Be³⁺ in a spherical cavity with a harmonic potential and a Robin wall: Temple and Lehmann bounds

In atomic units, H = −½∇² − 4/r + 512r² acts in the 3D continuum region r < 0.25, with ∂ψ/∂r = ½ψ at r = 0.25. Enclose E, the lowest level with ℓ = 1. Levels are counted within that sector.

Bounds, including intermediate ones, are rounded outwards (lower ones down, upper ones up). Gaps come from the printed numbers.

If E < ρ ≤ E₂, the second level, then (H − E)(H − ρ) ≥ 0. That gives Temple's E ≥ ⟨H⟩ − variance/(ρ − ⟨H⟩) whenever ⟨H⟩ < ρ. A polynomial with one node whose local energy Hψ/ψ is proved to exceed 257 shows that E₂ does too. Take ρ = 257.

Put r = 0.25x and write the radial function as r f(x). On 0 < x < 1,
  Hf = [−8x f″ − 32f′ − (16 − 32x³)f]/x.
The measure is x⁴ dx, and f needs f′(1) = −(7/8)f(1). The first three basis functions are
  f₁ = 15 − 7x,  Hf₁ = −16/x + 112 + 480x² − 224x³
  f₂ = 23x − 15x²,  Hf₂ = −736/x + 832 + 240x + 736x³ − 480x⁴
  f₃ = 31x² − 23x³,  Hf₃ = −2480 + 2816x + 368x² + 992x⁴ − 736x⁵
i, j | ⟨fᵢ, fⱼ⟩ | ⟨fᵢ, Hfⱼ⟩ | ⟨Hfᵢ, Hfⱼ⟩
1, 1 | 17 | 167116/315 | 2954752/165
1, 2 | 867/56 | 22468/45 | 24434624/1155
2, 2 | 401/28 | 1825646/3465 | 195992064/5005
1, 3 | 3545/252 | 539618/1155 | 1076842688/45045
2, 3 | 949/72 | 205906/385 | 2332456928/45045
3, 3 | 6073/495 | 26080042/45045 | 3484019456/45045

Alone, f₁ has ⟨H⟩ = 167116/5355 ≈ 31.207 and variance 79.48. Subtracting 79.48/225.8 ≈ 0.352 gives E ≥ 30.855.
The 2×2 secular equation ε² − 290.581ε + 8025.32 ≈ 0 has roots 30.906 and 259.68 (rounded up), so E ≤ 30.906. Lehmann's vector, which maximizes the Temple bound, is near
  f = 4f₁ − f₂ = 60 − 51x + 15x²,
  Hf = 672/x − 384 − 240x + 1920x² − 1632x³ + 480x⁴,
with ⟨H⟩ ≈ 30.90527 and variance 7.762. Subtracting 7.762/226.1 ≈ 0.03433 gives E ≥ 30.8709.
The 3×3 secular equation ε³ − 958.812ε² + 202172ε − 5.36028e6 ≈ 0 has roots 30.895, 259.63 and 668.30 (rounded up), so E ≤ 30.895. Lehmann's vector is near
  f = 22f₁ − 3f₃ = 330 − 154x − 93x² + 69x³,
  Hf = −352/x + 9904 − 8448x + 9456x² − 4928x³ − 2976x⁴ + 2208x⁵,
with ⟨H⟩ ≈ 30.9056 and variance 2.612. Subtracting 2.612/226.1 ≈ 0.0116 gives E ≥ 30.8940.

More polynomials close the gap, which is given relative to Δ = E₂ − E ≈ 227:
functions | Ritz upper | Temple with Ritz's vector | Lehmann lower | gap/Δ | seconds
1 | 31.21 | 30.85 | 30.85 | 0.0016 | 0.003
2 | 30.906 | 30.870 | 30.871 | 1.5e-4 | 0.003
3 | 30.89425 | 30.89354 | 30.89409 | 7.0e-7 | 0.003
4 | 30.894136 | 30.894120 | 30.894122 | 6.2e-8 | 0.005

The sector's lowest level of H + g/r is concave in g, with slope ⟨1/r⟩. Local-energy bounds put it above 36.269 at g = 1, above 25.494 at g = −1 and below 30.895 at g = 0. The two chords give 5.374 ≤ ⟨1/r⟩ ≤ 5.401.